Nucleation of superconductivity in a film in a uniform magnetic field

The linearized Ginzburg–Landau operator H = −∂²/∂x² + (−i∂/∂y − A(x))² acts in the continuum strip, with ∂ψ/∂x = 0 at x = 0 and ∂ψ/∂x = −ψ at x = 3. The field B = A′ is 1 for 0 < x < 3, and A(0) = 0. Enclose E, the bottom of the spectrum.

Bounds are rounded outwards (lower ones down, upper ones up), and the least values of G and the parabolas' minima are rounded down. Gaps come from the printed numbers.

Here A = x. For ψ = e^(iky)f(x), the potential for f is (A − k)², with lowest level E(k).

From above, take f = 15 − 2x − x² on 0 < x < 3.
x | ∫f² | ∫f′² | ∫Af² | ∫A²f²
0 to 3 | 1503/5 | 84 | 2619/10 | 12069/35
The best k is ⟨A⟩ ≈ 0.87126, with energy 0.2794 + 1.1471 − 0.7591, so E ≤ 0.668.

At k = 0.8, for any continuous F, expanding ∫(f′ + Ff)² ≥ 0 bounds E(k) by the least of G = F′ − F² + (A − 0.8)².
x | F | G | least
0 to 0.25 | 0.2x | 0.84 − 1.6x + 0.96x² | 0.500
0.25 to 0.5 | −0.06 + 0.44x | 1.0764 − 1.5472x + 0.8064x² | 0.504
0.5 to 0.75 | −0.14 + 0.6x | 1.2204 − 1.432x + 0.64x² | 0.506
0.75 to 1 | −0.2 + 0.68x | 1.28 − 1.328x + 0.5376x² | 0.489
1 to 1.25 | −0.24 + 0.72x | 1.3024 − 1.2544x + 0.4816x² | 0.486
1.25 to 1.5 | −0.24 + 0.72x | 1.3024 − 1.2544x + 0.4816x² | 0.485
1.5 to 1.75 | −0.24 + 0.72x | 1.3024 − 1.2544x + 0.4816x² | 0.504
1.75 to 2 | −0.1 + 0.64x | 1.27 − 1.472x + 0.5904x² | 0.502
2 to 2.25 | 0.3 + 0.44x | 0.99 − 1.864x + 0.8064x² | 0.487
2.25 to 2.5 | 1.11 + 0.08x | −0.5121 − 1.7776x + 0.9936x² | 0.518
2.5 to 2.75 | 3.01 − 0.68x | −9.1001 + 2.4936x + 0.5376x² | 0.493
2.75 to 3 | 6.64 − 2x | −45.4496 + 24.96x − 3x² | 0.502
The boundary terms have the right sign, as F(0) = 0 ≥ 0 and F(3) = 0.64 ≤ 1, so E(0.8) ≥ 0.485, against an uncertified estimate of 0.586.

A ranges from 0 to 3, and beyond those k the potential only rises. In between, E(k) − k² is a minimum of functions linear in k, so it's concave and lies above its chords. Fine step potentials bound E(k) at each node:
k | E(k) ≥ | parabola below E back to the last node (rounded) | its minimum
0 | 0.999 | – | –
0.6 | 0.604 | k² − 1.2583k + 0.9990 | 0.604 at 0.6
0.75 | 0.586 | k² − 1.4700k + 1.1260 | 0.585 at 0.74
0.8 | 0.586 | k² − 1.5500k + 1.1860 | 0.585 at 0.775
1 | 0.610 | k² − 1.6800k + 1.2900 | 0.584 at 0.84
1.4 | 0.736 | k² − 2.0850k + 1.6950 | 0.608 at 1.04
1.9 | 0.911 | k² − 2.9500k + 2.9060 | 0.730 at 1.48
3 | 1.782 | k² − 4.1082k + 5.1065 | 0.887 at 2.05
The weakest stretch, 0.8 to 1, gives E ≥ 0.584.

Finite elements at k = 0.779 give E ≤ 0.58591. Adding nodes where the bound is weakest, with each E(k) bounded to five places:
nodes | weakest k | lower | gap/max abs(B) | seconds
2 | 1.37 | −0.9 | 1.5 | 0.05
4 | 1.87 | 0.513 | 0.073 | 0.09
7 | 0.75 | 0.5833 | 0.0026 | 0.1
10 | 0.77 | 0.58579 | 1.2e-4 | 0.2
With 10 nodes, the parabolas stay above the unrounded upper bound outside [0.75, 0.8], so any minimizing k lies there.

At k = 0.779, ⟨x⟩ ≈ 0.78, ⟨(A − k)²⟩ ≈ 0.304 and E″ ≈ 1.1 (uncertified). The commutator bound H ≥ B ≥ 1 is false here, as it omits a boundary term.